Delsarte–Yudin bounds for 24 particles on a circle with the attractive–repulsive power law r⁴ − 8r

N = 24 classical particles lie on the unit circle in ℝ², and r is the chord between two. The energy E sums r⁴ − 8r over all 276 pairs, and E₀ is its minimum. Particles may coincide.

Bounds are rounded outwards (lower ones down, upper ones up). Gaps and the slack on the trial come from the printed bounds.

Write r⁴ − 8r as f(t), with t = x·y = 1 − r²/2. For a pair at the angle θ put P_k(t) = cos kθ. By the addition theorem, each structure factor S_k = 1 + (1/12) Σ_pairs P_k(t) is a sum of squares. For h = Σ c_k P_k,
E = 288 c₀ − 12 h(1) + Σ_pairs (f − h) + 12 Σ_(k≥1) c_k S_k,
so E₀ ≥ 288 c₀ − 12 h(1) if h ≤ f and c₁, c₂, … ≥ 0. Numerically f = −4.19 − 1.21 P₁ + 3.36 P₂ + 0.582 P₃ + 0.323 P₄ + 0.206 P₅ + 0.142 P₆ + … The negative P₁ term rules out h = f.

Linear programs find h, and interval arithmetic proves h ≤ f. The dual optimum (uncertified) gives a particle w partners at each contact point t, and its first negative S_k shows the least degree worth trying next.
degree | t (w) with w ≥ 0.01 | f(t) | lower bound | next S_k ≤ −0.002 (k ≤ 30) | seconds
1 | 0.206 (23) | −7.56 | −2087 | S₂ = −20 | 0.02
2 | 0.692 (23) | −5.899 | −1630 | S₃ = −16 | 0.02
3 | −0.143 (6.9), 0.822 (16.1) | −6.87, −4.647 | −1467 | S₄ = −5.2 | 0.04
4 | −0.007 (7.9), 0.853 (15.1) | −7.297, −4.251 | −1462 | S₅ = −13 | 0.03
5 | 0.15 (9.8), 0.905 (13.2) | −7.541, −3.451 | −1435.4 | S₆ = −17 | 0.03
7 | −0.14 (4.8), 0.488 (7.9), 0.936 (10.3) | −6.881, −7.047, −2.846 | −1415.1 | S₈ = −11 | 0.05
9 | −0.35 (2.4), 0.157 (5.3), 0.657 (6.9), 0.955 (8.3) | −5.855, −7.545, −6.155, −2.392 | −1404.5 | S₁₀ = −9.5 | 0.06
12 | −0.372 (1.8), 0.021 (3.8), 0.438 (4.9), 0.782 (5.9), 0.971 (6.6) | −5.722, −7.361, −7.218, −5.092, −1.923 | −1397.8 | S₁₃ = −9.2 | 0.04
30 | −0.561 (0.29), …, 0.774 (2.5), 0.881 (2.8), 0.954 (2.9), 0.992 (2.7) | −4.388, …, −5.174, −3.846, −2.418, −1.012 | −1391.0 | – | 0.08

The best of 300 descents has, numerically, 12 kinds of site, with t from −0.928 to 0.994. Its S_k start 12, 0.43, 0.77, 0.19, 0.17, 0.11. Its verified energy gives −1391.0 ≤ E₀ ≤ −1353.1. Random positions average −1155.3, so the correlation energy (the amount that the upper bound saves) is 197.8. Relative to the correlation energy, the gap is 371% at degree 1, 140% at 2, 58% at 3, 55% at 4, 42% at 5, 31% at 7, 26% at 9, 23% at 12 and 19% at 30.

A short certificate is exactly
h = −4.925 + 2.33 P₂ + 1.13 P₃ + 0.23 P₅ + 0.12 P₆ + 0.04 P₇ + 0.04 P₈ + 0.04 P₉,
with h ≤ f proved on 17 subintervals. It has h(1) = −0.995 against f(1) = 0, so E₀ ≥ −1406.5. Its slack on the trial is 53.4. From unrounded values, the S_k supply 43.2% of that, including S₂ (22.4%) and S₃ (19.5%). The table shares out the rest, assigning the trial's pairs to the nearest local minimum of f − h.
t | P₂, P₃, P₅, P₆, P₇, P₈, P₉ | f | h | pairs | share of slack
−0.354 | −0.749, 0.885, −0.972, 0.565, 0.572, −0.97, 0.115 | −5.832 | −5.839 | 45 | 33.1%
0.169 | −0.943, −0.488, 0.751, −0.524, −0.928, 0.211, 0.999 | −7.551 | −7.552 | 54 | 1.5%
0.656 | −0.139, −0.839, −0.422, 0.407, 0.956, 0.848, 0.156 | −6.162 | −6.167 | 74 | 2.7%
0.953 | 0.816, 0.603, 0.032, −0.273, −0.551, −0.778, −0.932 | −2.444 | −2.457 | 103 | 19.5%

The same h gives E₀ ≥ −2.4625N² + 0.4975N for every N.
N | lower | upper
22 | −1181.0 | −1136.7
23 | −1291.3 | −1242.5
24 | −1406.5 | −1353.1
25 | −1526.7 | −1468.4
26 | −1651.8 | −1588.4